A few dressed operators in place of all of T1 and T2: 6 electrons in 5 orbitals of the molecule CH₇N₃ (SMILES NCNN) with its N3–N4 bond stretched to 2.45 Å

The molecule CH₇N₃ (SMILES NCNN, with its heavy atoms numbered from the left), with its N3–N4 bond stretched from 1.42 to 2.45 Å. Bond lengths in Å: C–N3 1.45. We keep 6 electrons in 5 localized RHF/cc-pVDZ orbitals, and freeze the other 28. Filled in the mean field: 1 = σ(C–N3), 2 = sp(N3), 3 = σ(N3–N4). Empty: 4 = σ*(N3–N4), 5 = σ*(C–N3).

H = Σ h_pq E_pq + ½ Σ (pq|rs)(E_pq E_rs − δ_qr E_ps), where E_pq = a_p†a_q + b_p†b_q, and a and b annihilate up and down electrons. Our bounds are for this finite model, defined by these rounded integrals, with h_pq = h_qp, (pq|rs) = (qp|rs) = (rs|pq) and all others zero. Repulsion integrals under 10 were replaced by their mean field. All energies are in millihartree.
h11 = −3350, h22 = −3084, h33 = −2277, h44 = −2278, h55 = −2185, h12 = −187, h13 = −25, h14 = −29, h15 = 445, h23 = −67, h24 = −42, h25 = 64, h34 = −655, h35 = 2, h45 = −30
(11|11) = 772, (11|22) = 518, (11|33) = 372, (11|44) = 406, (11|55) = 673, (22|22) = 761, (22|33) = 401, (22|44) = 449, (22|55) = 491, (33|33) = 443, (33|44) = 465, (33|55) = 342, (44|44) = 514, (44|55) = 377, (55|55) = 653
(12|12) = 31, (13|13) = 24, (14|14) = 24, (15|15) = 165, (23|23) = 30, (24|24) = 39, (25|25) = 31, (34|34) = 201, (35|35) = 13, (45|45) = 19
(11|12) = 14, (11|13) = −10, (11|15) = −58, (11|25) = −41, (11|34) = 169, (11|35) = −20, (11|45) = 11, (22|12) = 35, (22|15) = −135, (22|34) = 186, (22|35) = 12, (22|45) = 30, (33|13) = 19, (33|14) = 14, (33|15) = −69, (33|23) = 19, (33|24) = 21, (44|12) = 12, (44|13) = 15, (44|14) = 11, (44|15) = −92, (44|23) = 15, (44|24) = 19, (44|34) = 10, (55|13) = −14, (55|15) = −13, (55|25) = −33, (55|34) = 150, (55|35) = −19, (55|45) = 14
(12|15) = −18, (12|25) = −22, (13|14) = 22, (13|15) = −14, (13|23) = 13, (13|24) = 15, (13|45) = −16, (14|23) = 13, (14|24) = 16, (14|35) = −12, (14|45) = −18, (15|34) = −60, (15|35) = −13, (23|24) = 33, (34|45) = 16, (35|45) = 12

Can we bound the energy E of the lowest singlet to within 0.15 with a few well-chosen sums of cubic operators? The variational 2-RDM (two-electron reduced density matrix) lower bound, or bootstrap, is a semidefinite program. Its unknowns are the one- and two-body moments (expectation values), and it minimizes ⟨H⟩ under conditions that the true state meets. The moments that it finds, the minimizer, need not be those of any state. They can be taken real, and averaged over spin rotations. We start with the sum rules ⟨N⟩ = 6, ⟨E_pq N⟩ = 6⟨E_pq⟩ and ⟨S²⟩ = 0, and with ⟨O†O⟩ ≥ 0 for every O that removes two electrons (the P condition), adds two (Q) or moves one (G). The three-index conditions T1 and T2 are large, so we impose them only on a few chosen operators, such as eigenvectors of their matrices at the current minimizer. Each can give a separate inequality, or a row of a small matrix, which covers their combinations too. At each step we try further conditions, shortlist them by their results, and from that list keep the cheapest that meets the target, or else the cheapest that gains at least two thirds as much as the best.

For orbital 1, say, α1 = a1†a1, β1 = b1†b1, α1′ = 1 − α1, n1 = E11, m1 = 2 − n1, S1 is its spin, and z1 and d1 project on zero and double occupation. A configuration lists the number of electrons in each orbital. The upper bound comes from a trial state, here the lowest singlet eigenvector, at −10559.406. Its main configurations, with their weights rounded down, are 22200 82.7%, 22020 15.4%, 02202 0.55%, 21120 0.37%, 12111 0.24%, 21210 0.18%. Numbers are computed in floating point unless they are called proved. Proved bounds are rounded outwards. Unproved energies and gains can be off by 1 in their last digit, as we round them so that they add up. Working uses the printed numbers, an expectation value given without working uses the unrounded moments, and a 0 may be a small number rounded.

Step 1. P, Q and G give −10562.091, which leaves a gap of 2.685. We show a few of the moments, rounded, in units of 10⁻⁴. We mostly pick ones that differ a lot from the trial state's, or that a test below depends on.
moment | meaning | trial state | minimizer
d5 | σ*(C–N3) doubly occupied | 74 | 93
m1m3 | holes in σ(C–N3) times holes in σ(N3–N4) | 79 | 139
m1n4 | holes in σ(C–N3) times electrons in σ*(N3–N4) | 85 | 157
n4n5 | electrons in σ*(N3–N4) times electrons in σ*(C–N3) | 91 | 175
E51² | a pair from σ(C–N3) to σ*(C–N3) | −1643 | −1750
E31E54 | electrons from σ(C–N3) to σ(N3–N4) and from σ*(N3–N4) to σ*(C–N3) | 447 | 613
E41E53 | electrons from σ(C–N3) to σ*(N3–N4) and from σ(N3–N4) to σ*(C–N3) | 263 | 430
Against the trial state, the minimizer changes the terms of H that move no electrons by +2.80. Among the others, it saves most on moving two electrons from σ(C–N3) and σ(N3–N4) to σ*(N3–N4) and σ*(C–N3) (−2.24), then a pair from σ(C–N3) to σ*(C–N3) (−1.77), then a pair from sp(N3) to σ*(C–N3) (−0.72).

Erdahl's T1 condition is ⟨O†O + OO†⟩ ≥ 0 for any sum O of products of three annihilators. The three-body terms cancel. T2 is like T1, but for products of a creator followed by two annihilators.
We count one eigenvector for each spin multiplet, and mark the quartets with a star. T1's lowest eigenvalues are −32, −27, −25, −19, −12, −10. T2's lowest eigenvalues are −60, −51, −46, −44, −40, −38. The lowest eigenvector of T2 begins 0.68 a5†b5a4 − 0.37 a5†a5b4 + 0.31 b5†b5b4 − 0.31 a4†b4a4 − 0.14 a4†a5b1. These terms carry 81% of its weight, and on their own give ⟨O†O + OO†⟩ = 184, so the small terms are what makes it negative.

To find the numbered tests, we scan thousands of simple three-index inequalities at the minimizer, and pick a few that it breaks, favouring short ones with a large estimated gain.

(1) This tests the amplitude for moving two electrons from σ(C–N3) and σ*(N3–N4) to σ(N3–N4) and σ*(C–N3) with the T2 operators u = b5†a1a5, v = b4†a3a5 and w = b5†a1a4, writing (u,v) for ⟨u†v + vu†⟩.
(u,u) = ⟨α1α5β5′ + α1′α5′β5⟩ = ⟨α5 − α1′α5 + α1′β5 − α5β5⟩ = 105 − 93 + 88 − 93 = 7
(v,v) = ⟨α3β4′α5 + α3′β4α5′⟩ = ⟨α5 + α3′β4 − α3′α5 − β4α5⟩ = 105 + 1585 − 37 − 49 = 1604
(w,w) = ⟨α1α4β5′ + α1′α4′β5⟩ = ⟨α4 − α1′α4 + α1′β5 − α4β5⟩ = 1637 − 39 + 88 − 49 = 1637
(u,v) = ⟨−a3†b5†b4a1⟩ = −138
(u,w) = ⟨a5†a4 − a5†a4α1′ − a5†a4β5⟩ = −92 − (−4) − 3 = −91
(v,w) = 0
For O = 14u + v + w, (O,O) = 196(7) + 1604 + 1637 + 28(−138) + 28(−91) + 2(0) = −1799, which is impossible. The trial state gives 803. Mixing in 1799/2602 ≈ 69% of the trial state would repair it, so alone it can close at most that much of the gap.

T2′ extends T2 by letting each of its two squares add its own single annihilators, on any of the same orbitals, to O. Three sets in braces give the orbitals for each of O's three factors. Hastings's perturbative operators are [T, a_p] for empty p and [T†, a_p] for filled p, where T = ½ Σ (pi|qj) E_pi E_qj/(ε_i + ε_j − ε_p − ε_q), over filled i, j and empty p, q, has the double excitations of first-order perturbation theory, and ε is the diagonal of the Fock matrix.
A condition's cost is its number of Lagrange multipliers: one for an equation or inequality, and r(r + 1)/2 for each spin block with r rows, which makes 1000 for P, Q and G. Its gain is the rise in the bound when we add it and solve again.
To search for good orbitals for a type of condition, we estimate the gains of many choices, solve with up to three of the most promising, and list the best. Other candidates may just take the orbitals of a numbered test. In all we solve with 14 conditions, and list 12.
condition | cost | gain
lowest T1 eigenvector | 1 | 0.392
lowest T2 eigenvector | 1 | 0.586
(1) alone | 1 | 0.281
4 lowest T1 eigenvectors as separate inequalities | 4 | 0.657
4 lowest T2 eigenvectors as separate inequalities | 4 | 0.874
8 lowest T1 eigenvectors as separate inequalities | 8 | 0.742
4 lowest T1 eigenvectors as one matrix | 10 | 0.755
4 lowest T2 eigenvectors as one matrix | 10 | 0.923
8 lowest T2 eigenvectors as one matrix | 29 | 1.098
T1 on {5}{1,2}{1,2,3} | 42 | 0.174
T2′ on the commutators [H, a_p] | 120 | 0.000
T2′ on the perturbative operators | 120 | 0.029
We keep the 4 lowest T2 eigenvectors as separate inequalities, and the gap falls to 1.811.

Step 2. The unit is now 10⁻⁵.
moment | meaning | trial state | minimizer
d5 | σ*(C–N3) doubly occupied | 744 | 826
m2 | holes in sp(N3) | 803 | 1048
S1·S5 | spin correlation of σ(C–N3) and σ*(C–N3) | −68 | −107
S3·S5 | spin correlation of σ(N3–N4) and σ*(C–N3) | 39 | 109
E51E43 | electrons from σ(C–N3) to σ*(C–N3) and from σ(N3–N4) to σ*(N3–N4) | 6443 | 7639

T1's lowest eigenvalues are −188, −134, −124, −105, −81, −59. T2's lowest eigenvalues are −319, −260, −255, −229, −211, −205*. The lowest eigenvector of T2 begins 0.44 a5†b5a4 + 0.35 a5†b5a3 + 0.23 b5†b5b4 − 0.22 a5†a5b3 + 0.21 a5†b4a4 − 0.21 a5†a5b4. These terms carry 51% of its weight, and on their own give ⟨O†O + OO†⟩ = 573.

(2) This tests the spins and occupations of σ(C–N3), σ*(N3–N4) and σ*(C–N3) with the T2 operators u = b5†a4a5, v = b1†a1a3 and w = b1†a1a4.
(u,u) = ⟨α4α5β5′ + α4′α5′β5⟩ = ⟨β5 + α4α5 − α4β5 − α5β5⟩ = 957 + 225 − 367 − 826 = −11, which is already impossible
(v,v) = ⟨α1β1′α3 + α1′β1α3′⟩ = ⟨β1′ − α1′β1′ + α1′α3′ − β1′α3′⟩ = 876 − 750 + 139 − 255 = 10
(w,w) = ⟨α1β1′α4 + α1′β1α4′⟩ = ⟨α1′ − α1′β1′ − α1′α4 + β1′α4⟩ = 876 − 750 − 234 + 282 = 174
(u,v) = 0
(u,w) = ⟨a1†b5†b1a5⟩ = 71
(v,w) = ⟨−a4†a3α1′ + a4†a3β1′⟩ = −26 + 72 = 46
For O = 3u + v − w, (O,O) = 9(−11) + 10 + 174 + 6(0) − 6(71) − 2(46) = −433, which is impossible. The trial state gives 71.

We solve with 11 conditions, and list 10.
condition | cost | gain
lowest T1 eigenvector | 1 | 0.117
lowest T2 eigenvector | 1 | 0.166
4 lowest T1 eigenvectors as separate inequalities | 4 | 0.204
4 lowest T2 eigenvectors as separate inequalities | 4 | 0.326
(2) with any coefficients | 6 | 0.149
8 lowest T1 eigenvectors as separate inequalities | 8 | 0.245
4 lowest T1 eigenvectors as one matrix | 10 | 0.292
4 lowest T2 eigenvectors as one matrix | 10 | 0.371
T1 on {3}{5}{1,2,3,5} | 24 | 0.059
4 lowest T2 eigenvectors in one matrix with those kept | 36 | 0.456
We keep the 4 lowest T2 eigenvectors as separate inequalities, and the gap falls to 1.485.

Step 3.
moment | meaning | trial state | minimizer
m1m2 | holes in σ(C–N3) times holes in sp(N3) | 32 | 253
m1n5 | holes in σ(C–N3) times electrons in σ*(C–N3) | 3056 | 3208
m2n5 | holes in sp(N3) times electrons in σ*(C–N3) | 188 | 497
E21² | a pair from σ(C–N3) to sp(N3) | 320 | 500
E41E53 | electrons from σ(C–N3) to σ*(N3–N4) and from σ(N3–N4) to σ*(C–N3) | 2626 | 1160

T1's lowest eigenvalues are −154, −106, −96, −79, −76, −58. T2's lowest eigenvalues are −243, −201, −196, −175*, −174, −167. The lowest eigenvector of T2 begins 0.40 a4†b5a1 − 0.39 a4†a5b1 − 0.39 a4†b4a4 − 0.29 a3†a4b3 − 0.24 b3†b4b3. These terms carry 61% of its weight, and on their own give ⟨O†O + OO†⟩ = 7491.

(3) This tests the amplitude for moving a pair from σ(C–N3) to sp(N3) with the T1 operators u = a1b1a5, v = a2b2a5 and w = a1b1a4.
(u,u) = ⟨α1β1α5 + α1′β1′α5′⟩ = ⟨α5 + α1′β1′ − α1′α5 − β1′α5⟩ = 967 + 722 − 839 − 765 = 85
(v,v) = ⟨α2β2α5 + α2′β2′α5′⟩ = ⟨α5 + α2′β2′ − α2′α5 − β2′α5⟩ = 967 + 171 − 115 − 134 = 889
(w,w) = ⟨α1β1α4 + α1′β1′α4′⟩ = ⟨α4 + α1′β1′ − α1′α4 − β1′α4⟩ = 16397 + 722 − 193 − 233 = 16693
(u,v) = ⟨a2†b2†b1a1⟩ = 250
(u,w) = ⟨a5†a4 − a5†a4α1′ − a5†a4β1′⟩ = −957 − (−24) − (−13) = −920
(v,w) = 0
For O = 16u − 4v + w, (O,O) = 256(85) + 16(889) + 16693 − 128(250) + 32(−920) − 8(0) = −8763, which is impossible. The trial state gives 6249. So alone it can close at most 8763/15012 ≈ 58% of the gap.

Eigenvectors halfway to the trial state are taken at the mean of its moments and the minimizer's.
We solve with 11 conditions, and list 10.
condition | cost | gain
lowest T1 eigenvector | 1 | 0.033
(3) alone | 1 | 0.048
4 lowest T1 eigenvectors as separate inequalities | 4 | 0.114
4 lowest T2 eigenvectors as separate inequalities | 4 | 0.132
4 lowest T2 eigenvectors as one matrix | 7 | 0.193
4 lowest T2 eigenvectors halfway to the trial state as one matrix | 7 | 0.197
4 lowest T1 eigenvectors as one matrix | 10 | 0.135
4 lowest T1 eigenvectors halfway to the trial state as one matrix | 10 | 0.141
T2 on {5}†{1,4}{1,5} | 34 | 0.023
4 lowest T2 eigenvectors in one matrix with those kept | 67 | 0.436
We keep the 4 lowest T2 eigenvectors in one matrix with those kept, and the gap falls to 1.049.

Step 4.
moment | meaning | trial state | minimizer
d5 | σ*(C–N3) doubly occupied | 744 | 799
m1m2 | holes in σ(C–N3) times holes in sp(N3) | 32 | 206
m2n5 | holes in sp(N3) times electrons in σ*(C–N3) | 188 | 449
E51² | a pair from σ(C–N3) to σ*(C–N3) | −16426 | −16723
E53E14 | electrons from σ(N3–N4) to σ*(C–N3) and from σ*(N3–N4) to σ(C–N3) | −84 | −134
Against the trial state, the minimizer changes the terms of H that move no electrons by +1.38. Among the others, it saves most on moving a pair from σ(C–N3) to σ*(C–N3) (−0.49), then a pair from σ(N3–N4) to σ*(N3–N4) (−0.46), then a pair from sp(N3) to σ*(C–N3) (−0.42).

T1's lowest eigenvalues are −81, −71, −57, −54, −41, −33. T2's lowest eigenvalues are −155, −151, −131, −116, −113, −101. The lowest eigenvector of T2 begins 0.30 a5†b5a3 − 0.27 b1†b5b1 + 0.26 a4†b5a1 − 0.24 a4†b5a3 + 0.23 a5†b5a5. These terms carry 34% of its weight, and on their own give ⟨O†O + OO†⟩ = 8377.

(4) This tests the amplitude for moving two electrons from σ(N3–N4) and σ*(N3–N4) to σ(C–N3) and σ*(C–N3) with the T2 operators u = b5†a4a5, v = b1†a1a4 and w = b3†a1a5.
(u,u) = ⟨α4α5β5′ + α4′α5′β5⟩ = ⟨β5 + α4α5 − α4β5 − α5β5⟩ = 975 + 189 − 363 − 799 = 2
(v,v) = ⟨α1β1′α4 + α1′β1α4′⟩ = ⟨α1′ − α1′β1′ − α1′α4 + β1′α4⟩ = 861 − 715 − 215 + 238 = 169
(w,w) = ⟨α1β3′α5 + α1′β3α5′⟩ = ⟨α1′ − α1′β3′ − α1′α5 + β3′α5⟩ = 861 − 248 − 824 + 269 = 58
(u,v) = ⟨a1†b5†b1a5⟩ = 50
(u,w) = ⟨−a1†b5†b3a4⟩ = 15
(v,w) = ⟨−a5†b1†b3a4⟩ = −38
For O = 3u − v − w, (O,O) = 9(2) + 169 + 58 − 6(50) − 6(15) + 2(−38) = −221, which is impossible. The trial state gives 99. So alone it can close at most 221/320 ≈ 69% of the gap.

We solve with 11 conditions, and list 10.
condition | cost | gain
lowest T1 eigenvector | 1 | 0.117
(4) alone | 1 | 0.027
4 lowest T1 eigenvectors as separate inequalities | 4 | 0.169
4 lowest T2 eigenvectors as separate inequalities | 4 | 0.172
4 lowest T1 eigenvectors as one matrix | 10 | 0.234
4 lowest T2 eigenvectors as one matrix | 10 | 0.202
4 lowest T2 eigenvectors halfway to the trial state as one matrix | 10 | 0.256
8 lowest T1 eigenvectors as one matrix | 36 | 0.291
T1 on {4}{1,3}{1,4,5} | 51 | 0.009
4 lowest T2 eigenvectors in one matrix with those kept | 121 | 0.289
We keep the 4 lowest T2 eigenvectors halfway to the trial state as one matrix, and the gap falls to 0.793.

Step 5. The unit is now 10⁻⁴.
moment | meaning | trial state | minimizer
m2 | holes in sp(N3) | 80 | 97
z2 | sp(N3) empty | 10 | 15
m2n5 | holes in sp(N3) times electrons in σ*(C–N3) | 19 | 43
E51² | a pair from σ(C–N3) to σ*(C–N3) | −1643 | −1667
E42E23 | electrons from sp(N3) to σ*(N3–N4) and from σ(N3–N4) to sp(N3) | −26 | −33

T1's lowest eigenvalues are −8.5, −6.6, −5.0, −4.2, −3.5, −2.3. T2's lowest eigenvalues are −12, −11, −11, −10, −9.2, −8.6. The lowest eigenvector of T2 begins 0.22 a1†a4b3 + 0.22 a4†a5b1 + 0.22 b5†b5b2 − 0.22 b3†b3b2 − 0.21 a4†b5a1. These terms carry 24% of its weight, and on their own give ⟨O†O + OO†⟩ = 405.

(5) This tests the amplitude for moving an electron from σ(N3–N4) to σ*(N3–N4) with the T2 operators u = b2†a2a3, v = b2†a2a4 and w = b2†a2a5.
(u,u) = ⟨α2β2′α3 + α2′β2α3′⟩ = ⟨β2′ − α2′β2′ + α2′α3′ − β2′α3′⟩ = 48 − 15 + 1 − 23 = 11
(v,v) = ⟨α2β2′α4 + α2′β2α4′⟩ = ⟨α2′ − α2′β2′ − α2′α4 + β2′α4⟩ = 48 − 15 − 44 + 32 = 21
(w,w) = ⟨α2β2′α5 + α2′β2α5′⟩ = ⟨α2′ − α2′β2′ − α2′α5 + β2′α5⟩ = 48 − 15 − 10 + 12 = 35
(u,v) = ⟨−a4†a3α2′ + a4†a3β2′⟩ = −0 + 17 = 17
(u,w) = ⟨−a5†a3α2′ + a5†a3β2′⟩ = −2 + (−2) = −4
(v,w) = ⟨−a5†a4α2′ + a5†a4β2′⟩ = −(−4) + (−2) = 2
For O = 7u − 5v + w, (O,O) = 49(11) + 25(21) + 35 − 70(17) + 14(−4) − 10(2) = −167, which is impossible. The trial state gives 89.

Braces limit O to some orbitals.
We solve with 11 conditions, and list 10.
condition | cost | gain
4 lowest T1 eigenvectors as separate inequalities | 4 | 0.073
4 lowest T2 eigenvectors as separate inequalities | 4 | 0.104
(5) with any coefficients | 6 | 0.019
4 lowest T1 eigenvectors as one matrix | 10 | 0.096
4 lowest T1 eigenvectors halfway to the trial state as one matrix | 10 | 0.152
4 lowest T2 eigenvectors as one matrix | 10 | 0.112
4 lowest T2 eigenvectors halfway to the trial state as one matrix | 10 | 0.162
7 lowest T1 eigenvectors as one matrix | 28 | 0.142
T1 on {1,4,5} | 37 | 0.005
4 lowest T2 eigenvectors in one matrix with those kept | 191 | 0.220
We keep the 4 lowest T2 eigenvectors halfway to the trial state as one matrix, and the gap falls to 0.631.

Step 6. The unit is now 10⁻⁵.
moment | meaning | trial state | minimizer
z2 | sp(N3) empty | 102 | 148
m1m3 | holes in σ(C–N3) times holes in σ(N3–N4) | 792 | 528
m3n5 | holes in σ(N3–N4) times electrons in σ*(C–N3) | 1016 | 725
E21 | an electron from σ(C–N3) to sp(N3) | 385 | 504
E42E23 | electrons from sp(N3) to σ*(N3–N4) and from σ(N3–N4) to sp(N3) | −262 | −315

T1's lowest eigenvalues are −71, −54, −49, −32, −28, −23. T2's lowest eigenvalues are −111, −98, −91, −88, −78, −75*. The lowest eigenvector of T2 begins 0.24 a1†a4b3 − 0.23 a4†b4a4 + 0.22 a4†b4a3 − 0.21 a4†b5a1 + 0.19 b1†b4b3. These terms carry 24% of its weight, and on their own give ⟨O†O + OO†⟩ = 915.

(6) This tests the amplitude for moving an electron from σ(N3–N4) to σ*(N3–N4) with the T2 operators u = b2†a2a3, v = b2†a2a4 and w = b2†a1a4.
(u,u) = ⟨α2β2′α3 + α2′β2α3′⟩ = ⟨β2′ − α2′β2′ + α2′α3′ − β2′α3′⟩ = 473 − 148 + 3 − 221 = 107
(v,v) = ⟨α2β2′α4 + α2′β2α4′⟩ = ⟨α2′ − α2′β2′ − α2′α4 + β2′α4⟩ = 473 − 148 − 427 + 309 = 207
(w,w) = ⟨α1β2′α4 + α1′β2α4′⟩ = ⟨α1′ − α1′β2′ − α1′α4 + β2′α4⟩ = 867 − 38 − 166 + 309 = 972
(u,v) = ⟨−a4†a3α2′ + a4†a3β2′⟩ = −4 + 166 = 162
(u,w) = ⟨a1†a4†a3a2⟩ = 25
(v,w) = ⟨−a2†a1 + a2†a1β2′ + a2†a1α4⟩ = −252 + 25 + 122 = −105
For O = 8u − 6v − w, (O,O) = 64(107) + 36(207) + 972 − 96(162) − 16(25) + 12(−105) = −1940, which is impossible. The trial state gives 1177.

condition | cost | gain
lowest T2 eigenvector | 1 | 0.059
4 lowest T1 eigenvectors as separate inequalities | 4 | 0.084
4 lowest T2 eigenvectors as separate inequalities | 4 | 0.123
(6) with any coefficients | 6 | 0.020
4 lowest T1 eigenvectors as one matrix | 10 | 0.102
4 lowest T1 eigenvectors halfway to the trial state as one matrix | 10 | 0.142
4 lowest T2 eigenvectors as one matrix | 10 | 0.129
7 lowest T1 eigenvectors as one matrix | 28 | 0.147
4 lowest T2 eigenvectors in one matrix with those kept | 277 | 0.294
We keep the 4 lowest T2 eigenvectors in one matrix with those kept, and the gap falls to 0.337.

We stop here, at our limit of six steps.

These six additions cost 372, and fall short of the target. Leaving out each addition in turn would lose 0.000, 0.000, 0.000, 0.000, 0.000 and 0.294. For comparison, P, Q and G would leave 0.667 with all of T1 at a cost of 875, or 0.023 with all of T2′ at a cost of 10455.

For the conditions that we kept, the Lagrange multipliers write H as a constant plus terms with nonnegative expectation values (a sum-of-squares certificate, too long to print). Rounding them and the trial state, checking in exact arithmetic and rounding the result outwards proves −10559.744 ≤ E ≤ −10559.405.
Evaluating the certificate in the trial state shows where the remaining gap is, rounded so as to add up: 0.013 in P, 0.064 in Q, 0.064 in G and 0.196 in step 6's addition. The other conditions have under 0.001 each.